Using the spin of an open shell in a 2-RDM bound: 6 electrons in 6 orbitals of the triplet [CH]=CO[CH2] with its H5–C1–C2–O dihedral at 65°

The triplet C₃H₄O (SMILES [CH]=CO[CH2], with its heavy atoms numbered from the left), turned about its C1–C2 bond so that the dihedral H5–C1–C2–O is 65° (from 0°). Bond lengths in Å: C1–C2 1.31; C2–O 1.36. We keep 6 electrons in 6 atom-centred combinations of ROHF/6-31G* orbitals of the triplet, and freeze the other 24. They are 1 = sp(C2→O), 2 = sp(O→C2), 3 = p(C1), 4 = p(C2), 5 = p′(C1), 6 = p(C4).

H = Σ h_pq E_pq + ½ Σ (pq|rs)(E_pq E_rs − δ_qr E_ps), where E_pq = a_p†a_q + b_p†b_q, and a and b annihilate up and down electrons. Our bounds are for this finite model, defined by these rounded integrals, with h_pq = h_qp, (pq|rs) = (qp|rs) = (rs|pq) and all others zero. Repulsion integrals under 2 were replaced by their mean field. All energies are in millihartree.
h11 = −2420, h22 = −2737, h33 = −1912, h44 = −2172, h55 = −1867, h66 = −1490, h12 = −569, h13 = −9, h14 = −2, h15 = −114, h23 = −7, h24 = 1, h25 = 19, h34 = −114, h35 = −9, h36 = 29, h45 = 4, h46 = 21
(11|11) = 793, (11|22) = 564, (11|33) = 319, (11|44) = 608, (11|55) = 316, (11|66) = 257, (22|22) = 1074, (22|33) = 244, (22|44) = 416, (22|55) = 235, (22|66) = 366, (33|33) = 605, (33|44) = 336, (33|55) = 521, (33|66) = 152, (44|44) = 622, (44|55) = 325, (44|66) = 227, (55|55) = 579, (55|66) = 150, (66|66) = 532
(12|12) = 18, (13|13) = 2, (14|14) = 57, (15|15) = 5, (24|24) = 3, (26|26) = 12, (34|34) = 6, (35|35) = 33, (45|45) = 2, (46|46) = 2
(11|12) = 33, (11|13) = 4, (11|14) = 2, (11|15) = −20, (11|25) = −2, (11|34) = −17, (11|35) = −4, (11|36) = −7, (11|46) = −4, (22|12) = 10, (22|13) = 3, (22|14) = 2, (22|15) = −16, (22|24) = −2, (22|25) = 10, (22|34) = −20, (22|35) = −4, (22|36) = −23, (22|46) = 22, (33|12) = −4, (33|14) = −2, (33|25) = 7, (33|34) = −6, (33|35) = 2, (33|36) = 2, (44|12) = 4, (44|14) = 3, (44|15) = −7, (44|34) = −8, (44|35) = −4, (44|36) = −4, (44|45) = 2, (44|46) = −3, (55|12) = −5, (55|25) = 7, (55|34) = −5, (55|35) = 3, (55|45) = 3, (66|12) = 2, (66|15) = −4, (66|34) = −7, (66|35) = −2
(12|15) = −3, (12|25) = −2, (12|46) = −3, (13|14) = −5, (14|16) = −6, (14|23) = 2, (14|24) = −2, (14|26) = −7, (14|35) = 2, (15|34) = 3, (23|26) = −4, (24|26) = 3

How cheaply can we narrow the window on the energy E of the lowest triplet, and how much comes from its spin alone? The variational 2-RDM (two-electron reduced density matrix) lower bound, or bootstrap, is a semidefinite program. Its unknowns are the one- and two-body moments (expectation values), and it minimizes ⟨H⟩ under conditions that the true state meets. The moments that it finds, the minimizer, need not be those of any state. They can be taken real, and averaged over spin rotations. For an open shell, averaging over rotations makes the program smaller but the bound weaker. We start with the sum rules ⟨N⟩ = 6, ⟨E_pq N⟩ = 6⟨E_pq⟩ and ⟨S²⟩ = 2, and with ⟨O†O⟩ ≥ 0 for every O that removes two electrons (the P condition), adds two (Q) or moves one (G). Our plan from the start is to take the state with Sz = S in place of the average over rotations. In the first step we compare that with some cheap conditions, and then we set a target for the gap. At each later step we try further conditions, going on to larger ones, up to a limit, if none gains much. We shortlist them by their results, and from that list keep the cheapest that meets the target, or else the cheapest that gains at least nine tenths as much as the best.

For orbital 1, say, α1 = a1†a1, β1 = b1†b1, α1′ = 1 − α1, n1 = E11, q1 = n1 − 1, S1 is its spin, and s1 projects on single occupation. A configuration lists the number of electrons in each orbital. The upper bound comes from a trial state, here the lowest triplet eigenvector, at −8856.006. Its main configurations, with their weights rounded down, are 111111 33.8%, 021111 23.6%, 112011 10.3%, 022011 6.6%, 201111 6.1%, 110211 5.5%. Numbers are computed in floating point unless they are called proved. Proved bounds are rounded outwards. Unproved energies and gains can be off by 1 in their last digit, as we round them so that they add up. Working uses the printed numbers, an expectation value given without working uses the unrounded moments, and a 0 may be a small number rounded.

Step 1. P, Q and G give −8864.894, which leaves a gap of 8.888. We show a few of the moments, rounded, in units of 10⁻⁴. We mostly pick ones that differ a lot from the trial state's, or that a test below depends on.
moment | meaning | trial state | minimizer
q1q3 | excess electrons in sp(C2→O) times excess electrons in p(C1) | −62 | 74
S1·S2 | spin correlation of sp(C2→O) and sp(O→C2) | −3788 | −3841
S1·S5 | spin correlation of sp(C2→O) and p′(C1) | −183 | −283
S2·S6 | spin correlation of sp(O→C2) and p(C4) | 147 | 261
S3·S5 | spin correlation of p(C1) and p′(C1) | 536 | 768
S3·S6 | spin correlation of p(C1) and p(C4) | 351 | 560
E51 | an electron from sp(C2→O) to p′(C1) | 1965 | 2155
Against the trial state, the minimizer changes the terms of H that move no electrons by −10.95. Among the others, it saves most on moving an electron from sp(C2→O) to p′(C1) (−5.65).

In this step we search separately for inequalities that involve the total spin, and reserve up to two numbered tests for them, even if other kinds of test promise more. To find the other numbered tests, we scan thousands of simple inequalities at the minimizer, and pick a few that it breaks, favouring short ones with a large estimated gain.

(1) While p(C4) holds one electron, the other orbitals have spin ½ or 3/2, to make 1 in all. Then S6·S = ½(S² + S6² − (S − S6)²) is 1 or −½. So S6·S ≤ s6.
⟨S6·S⟩ = ⟨¾ s6 + S1·S6 + S2·S6 + S3·S6 + S4·S6 + S5·S6⟩ = ¾(9840) + (−112) + 261 + 560 + (−489) + 2319 = 9919
⟨s6 − S6·S⟩ = 9840 − 9919 = −79, which is impossible. The trial state gives 9.5.

Erdahl's T2 condition is ⟨O†O + OO†⟩ ≥ 0 for any sum O of products of a creator followed by two annihilators. The three-body terms cancel.
(2) This tests the amplitude for moving an electron from sp(O→C2) to p′(C1) with the T2 operators u = b3†a1a2, v = b3†a1a5 and w = b3†a2a5, writing (u,v) for ⟨u†v + vu†⟩.
(u,u) = ⟨α1α2β3′ + α1′α2′β3⟩ = ⟨¼ + ¼ q1q2 − ¼ q1q3 − ¼ q2q3 + ⅓ S1·S2 + ⅓ S1·S3 + ⅓ S2·S3⟩ = 59
(v,v) = ⟨α1β3′α5 + α1′β3α5′⟩ = ⟨¼ − ¼ q1q3 + ¼ q1q5 − ¼ q3q5 + ⅓ S1·S3 + ⅓ S1·S5 + ⅓ S3·S5⟩ = 2614
(w,w) = ⟨α2β3′α5 + α2′β3α5′⟩ = ⟨¼ − ¼ q2q3 + ¼ q2q5 − ¼ q3q5 + ⅓ S2·S3 + ⅓ S2·S5 + ⅓ S3·S5⟩ = 2835
(u,v) = ⟨a5†a2α1 − a5†a2β3⟩ = ⟨−⅙ E52 + ⅙ E52q1 − ⅓ E52q3 − ⅙ E12E51 − ⅙ E32E53⟩ = −346
(u,w) = ⟨−a5†a1α2 + a5†a1β3⟩ = ⟨⅙ E51 − ⅙ E51q2 + ⅓ E51q3 + ⅙ E21E52 + ⅙ E31E53⟩ = −230
(v,w) = ⟨−a2†a1β3 + a2†a1α5⟩ = ⟨−⅙ E21 − ⅓ E21q3 + ⅙ E21q5 − ⅙ E31E23 − ⅙ E51E25⟩ = −317
For O = 20u + 3v + 2w, (O,O) = 400(59) + 9(2614) + 4(2835) + 120(−346) + 80(−230) + 12(−317) = −5258, which is impossible. The trial state gives 1975.

(3) An odd number of electrons in sp(C2→O), sp(O→C2) and p′(C1) leaves a net spin. With Y = q1 + q2 + q5 and T = S1 + S2 + S5, Y + 2Tz is odd, so its square is at least 1, and averaging over rotations gives 3Y² + 4T² ≥ 3.
⟨Y²⟩ = ⟨3 − s1 − s2 − s5 + 2 q1q2 + 2 q1q5 + 2 q2q5⟩ = 30000 − 5402 − 5383 − 9421 + 2(−4337) + 2(−260) + 2(−273) = 54
⟨T²⟩ = ⟨¾ s1 + ¾ s2 + ¾ s5 + 2 S1·S2 + 2 S1·S5 + 2 S2·S5⟩ = ¾(5402) + ¾(5383) + ¾(9421) + 2(−3841) + 2(−283) + 2(199) = 7304.5
⟨3Y² + 4T² − 3⟩ = 3(54) + 4(7304.5) − 30000 = −620, which is impossible. The trial state gives 55.

Three sets in braces give the orbitals for each of O's three factors. Doublet or quartet limits O to that spin. We can ask that a few orbitals have a positive reduced density matrix, with only the electron numbers and spins that the other orbitals can complete. Its higher moments are new unknowns, shared with any other condition on those orbitals.
A condition's cost is its number of Lagrange multipliers: one for an equation or inequality, and r(r + 1)/2 for each spin block with r rows, which makes 2034 for P, Q and G. Its least eigenvalue is that of its matrix at the current minimizer, in the moments' units, with a row for each distinct product of operators. Its gain is the rise in the bound when we add it and solve again. A density matrix has a row for each allowed state. Higher moments are chosen to make the least eigenvalue as large as possible, even where kept conditions share them.
Instead of averaging over rotations, we can take the member |ψ⟩ of the multiplet with Sz = S. Its up and down moments are then separate unknowns, the sum rules say that N↑ − 4, N↓ − 2 and S₊ = Σ a_p†b_p annihilate it, and each block has one change in Sz instead of one spin.
To search for good orbitals for a type of condition, we estimate the gains of many choices, solve with up to three of the most promising, and list the best. Other candidates may just take the orbitals of a numbered test. In all we solve with 14 conditions, and list 10.
condition | cost | least eigenvalue | gain
(1) alone | 1 | – | 0.041
(3) alone | 1 | – | 0.248
(1) for every choice of orbitals | 6 | – | 0.041
(3) for every choice of orbitals | 20 | – | 0.248
T2 on {3}†{1,2}{2,5} | 34 | −12 | 0.680
density matrices of {1,2,5}, {1,3,6}, {3,4,5} and {3,4,6} | 412 | −18 | 2.426
quartet T2 on {1,2,3,4,5,6}†{1,4,5}{2,4,5} | 666 | −47 | 2.421
density matrix of {1,2,3,5} | 813 | −1.8 | 4.563
doublet T2 on {1,3,5,6}†{3,4}{1,4,6} | 990 | −109 | 1.417
P, Q and G for Sz = S | 5772 | – | 6.914
Taking Sz = S gains most in this table, but we put a low cap on the others' cost. Adding all of T1 instead, as defined below, would gain 7.243 at a cost of 2695. As planned, we take Sz = S from now on, and the gap falls to 1.974. We set a target of 0.4.

Step 2.
moment | meaning | trial state | minimizer
α3 − β3 | spin density of p(C1) | 1051 | 1137
α4 − β4 | spin density of p(C2) | −793 | −841
S1·S3 | spin correlation of sp(C2→O) and p(C1) | −102 | −173
S1·S4 | spin correlation of sp(C2→O) and p(C2) | 99 | 182
E51 | an electron from sp(C2→O) to p′(C1) | 1965 | 1994

T1 is like T2, but for products of three annihilators. The negative eigenvalues of the whole T1 matrix, over spin orbitals, add up to −381 in those units, with most weight on products of the orbitals 124 (12%), 123 (9%), 134 (6%) and 455 (5%). Those of T2 add up to −1684, led by 4†12 (4%), 3†12 (3%), 5†12 (3%) and 1†12 (3%).

(4) This tests the amplitude for moving an electron from sp(O→C2) to p′(C1) with the T1 operators u = b1b2a4, v = b1b2a3 and w = b1a4b5.
(u,u) = ⟨β1β2α4 + β1′β2′α4′⟩ = ⟨1 − β1 − β2 − α4 + β1β2 + β1α4 + β2α4⟩ = 21
(v,v) = ⟨β1β2α3 + β1′β2′α3′⟩ = ⟨1 − β1 − β2 − α3 + β1β2 + β1α3 + β2α3⟩ = 25
(w,w) = ⟨β1α4β5 + β1′α4′β5′⟩ = ⟨1 − β1 − α4 − β5 + β1α4 + β1β5 + α4β5⟩ = 3544
(u,v) = ⟨−a4†a3 + a4†a3β1 + a4†a3β2⟩ = −11
(u,w) = ⟨b5†b2 − b5†b2β1 − b5†b2α4⟩ = 263
(v,w) = ⟨−a4†b5†b2a3⟩ = −273
For O = 7u − 6v − w, (O,O) = 49(21) + 36(25) + 3544 − 84(−11) − 14(263) + 12(−273) = −561, which is impossible. The trial state gives 448.

T2′ extends T2 by letting each of its two squares add its own single annihilators, on any of the same orbitals, to O. Braces limit O to some orbitals. Spin-resolved P, Q and G count only the part of O|ψ⟩ whose spin equals its Sz = M ≥ 0. With O′ = [S₊, O] and O″ = [S₊, O′], its squared norm is ⟨O†O⟩ − ⟨O′†O′⟩/(2M + 2) + ⟨O″†O″⟩/(2(2M + 2)(2M + 3)).
We solve with 15 conditions, and list 10.
condition | cost | least eigenvalue | gain
(4) with any coefficients | 6 | −6.7 | 0.036
T2 on {1,2} | 116 | 4.4 | 0.000
T2′ on {1,2} | 216 | 0.28 | 0.000
T1 on {2}{3,4}{1,2,5} | 230 | −21 | 0.505
T2 on {3,4}†{2}{1,2,5} | 230 | −15 | 0.406
density matrices of all pairs | 390 | – | 0.007
T1 on {1,2,3,5} | 620 | −9.9 | 0.278
spin-resolved P | 906 | −2.4 | 0.015
spin-resolved Q | 906 | −2.3 | 0.024
spin-resolved G | 3960 | −14 | 0.158
We keep T1 on {2}{3,4}{1,2,5}, and the gap falls to 1.469.

Step 3.
moment | meaning | trial state | minimizer
s2 | sp(O→C2) singly occupied | 5272 | 5293
α3 − β3 | spin density of p(C1) | 1051 | 1174
α4 − β4 | spin density of p(C2) | −793 | −867
S4·S6 | spin correlation of p(C2) and p(C4) | −342 | −416
E51 | an electron from sp(C2→O) to p′(C1) | 1965 | 2005

The negative eigenvalues of T1 add up to −312, led by 124 (7%), 134 (6%), 123 (5%) and 126 (5%). Those of T2 add up to −1343, led by 4†12 (4%), 3†12 (3%), 1†12 (3%) and 5†12 (2%).

(5) This tests the amplitude for moving an electron from sp(O→C2) to p′(C1) with the T1 operators u = b1a2b2, v = a1b2b5, w = b1a4b4 and x = b2b3a4.
(u,u) = ⟨β1α2β2 + β1′α2′β2′⟩ = ⟨1 − β1 − α2 − β2 + β1α2 + β1β2 + α2β2⟩ = 9
(v,v) = ⟨α1β2β5 + α1′β2′β5′⟩ = ⟨1 − α1 − β2 − β5 + α1β2 + α1β5 + β2β5⟩ = 2710
(w,w) = ⟨β1α4β4 + β1′α4′β4′⟩ = ⟨1 − β1 − α4 − β4 + β1α4 + β1β4 + α4β4⟩ = 1655
(x,x) = ⟨β2β3α4 + β2′β3′α4′⟩ = ⟨1 − β2 − β3 − α4 + β2β3 + β2α4 + β3α4⟩ = 3305
(u,v) = ⟨a1†b5†b1a2⟩ = 166
(u,w) = ⟨a4†b4†b2a2⟩ = −37
(u,x) = ⟨a4†b3†b1a2⟩ = 69
(v,w) = 0
(v,x) = ⟨a1†b5†b3a4⟩ = 17
(w,x) = ⟨−b1†b4†b3b2⟩ = −2172
For O = 18u − v − w − x, (O,O) = 324(9) + 2710 + 1655 + 3305 − 36(166) − 36(−37) − 36(69) + 2(0) + 2(17) + 2(−2172) = −852, which is impossible. The trial state gives 586.

We solve with 20 conditions, and list 12. From a long list like this one we also drop some at random, but never the best of all.
condition | cost | least eigenvalue | gain
T2 on {1,2} | 116 | 8.8 | 0.000
density matrix of {1,2,5} | 205 | – | 0.179
T2′ on {1,2} | 216 | 1.3 | 0.000
T2 on {3,4}†{2}{1,2,5} | 230 | −3.6 | 0.088
T1 on {1,3}{2,4}{2,4,5} | 548 | −3.5 | 0.101
T1 on {1,2,3,4} | 620 | −6.8 | 0.152
T1 on {1,2,4,6} | 620 | −11 | 0.188
spin-resolved P | 906 | −1.6 | 0.009
spin-resolved Q | 906 | −1.4 | 0.010
T2 on {3,4,5,6}†{2,5}{1,2,5} | 2136 | −9.1 | 0.339
T1 on {1,2,4,6}{1,2,4,6}{2,4,5,6} | 2272 | −11 | 0.542
spin-resolved G | 3960 | −13 | 0.105
We keep T1 on {1,2,4,6}{1,2,4,6}{2,4,5,6}, and the gap falls to 0.927.

Step 4.
moment | meaning | trial state | minimizer
α1 − β1 | spin density of sp(C2→O) | −19 | −63
α2 − β2 | spin density of sp(O→C2) | 483 | 539
S1·S5 | spin correlation of sp(C2→O) and p′(C1) | −183 | −231
S2·S5 | spin correlation of sp(O→C2) and p′(C1) | 175 | 214
E51 | an electron from sp(C2→O) to p′(C1) | 1965 | 1999
Against the trial state, the minimizer changes the terms of H that move no electrons by −1.20. Among the others, it saves most on moving an electron from sp(C2→O) to p′(C1) (−1.04).

The negative eigenvalues of T1 add up to −185, led by 134 (9%), 124 (7%), 234 (7%) and 123 (6%). Those of T2 add up to −862, led by 4†12 (4%), 3†12 (4%), 1†34 (3%) and 1†12 (3%).

We solve with 10 conditions, and list 7.
condition | cost | least eigenvalue | gain
T2 on {1,2} | 116 | 7.1 | 0.000
density matrix of {1,3,4} | 205 | – | 0.152
spin-resolved Q | 906 | −0.62 | 0.006
spin-resolved P | 906 | −1.2 | 0.006
T2 on {3,4,5,6}†{2,5}{1,2,5} | 2136 | −7.5 | 0.150
T1 on {1,2,3,4}{1,2,4,5}{1,2,4,5} | 2272 | −8.5 | 0.420
spin-resolved G | 3960 | −14 | 0.067
We keep T1 on {1,2,3,4}{1,2,4,5}{1,2,4,5}, and the gap falls to 0.507.

Step 5.
moment | meaning | trial state | minimizer
α1 − β1 | spin density of sp(C2→O) | −19 | −47
α2 − β2 | spin density of sp(O→C2) | 483 | 517
S1·S5 | spin correlation of sp(C2→O) and p′(C1) | −183 | −204
S1·S6 | spin correlation of sp(C2→O) and p(C4) | −35 | −49
E51 | an electron from sp(C2→O) to p′(C1) | 1965 | 1981

The negative eigenvalues of T1 add up to −81, led by 134 (8%), 123 (6%), 126 (5%) and 334 (5%). Those of T2 add up to −388, led by 3†12 (4%), 4†12 (4%), 1†34 (3%) and 1†12 (3%).

We solve with 17 conditions, and list 12.
condition | cost | least eigenvalue | gain
density matrix of {1,3,4} | 205 | – | 0.055
T1 on {1,3,4,5} | 620 | −1.2 | 0.011
spin-resolved Q | 906 | −0.55 | 0.002
spin-resolved P | 906 | −0.50 | 0.002
T2 on {1,2,3} | 1422 | 2.1 | 0.000
T1 on {1,2,3,4}{1,2,3,4}{2,3,4,5} | 2272 | −3.6 | 0.068
T1 on {1,2,3,4,5} | 2660 | −4.0 | 0.075
spin-resolved G | 3960 | −5.2 | 0.027
T2 on {1,2,3,4,5,6}†{1,3,4}{1,3,4} | 5598 | −4.8 | 0.009
T2 on {1,2,3,4} | 8432 | −6.0 | 0.021
all of T1 | 8610 | −7.8 | 0.317
T2 on {1,2,3,4,5}†{1,2,3,4}{1,2,3,4} | 13140 | −7.4 | 0.074
We keep all of T1, and the gap falls to 0.190.

That meets the target. All three spin-resolved conditions, in place of our additions, would leave 1.794. Leaving out each addition in turn would lose 0.000, 0.000, 0.000 and 0.317. So T1 on {1,2,4,6}{1,2,4,6}{2,4,5,6}, the costliest that the target can spare, could now be dropped, which would save 2272 and leave a gap of 0.190. For comparison, P, Q and G for Sz = S would leave 0.011 with all of T2′ at a cost of 109632.

For the conditions that we kept, the Lagrange multipliers write H as a constant plus terms with nonnegative expectation values (a sum-of-squares certificate, too long to print). Rounding them and the trial state, checking in exact arithmetic and rounding the result outwards proves −8856.197 ≤ E ≤ −8856.006.
Evaluating the certificate in the trial state shows where the remaining gap is, rounded so as to add up: 0.004 in P, 0.009 in Q, 0.092 in G and 0.085 in all of T1. The other conditions have under 0.001 each.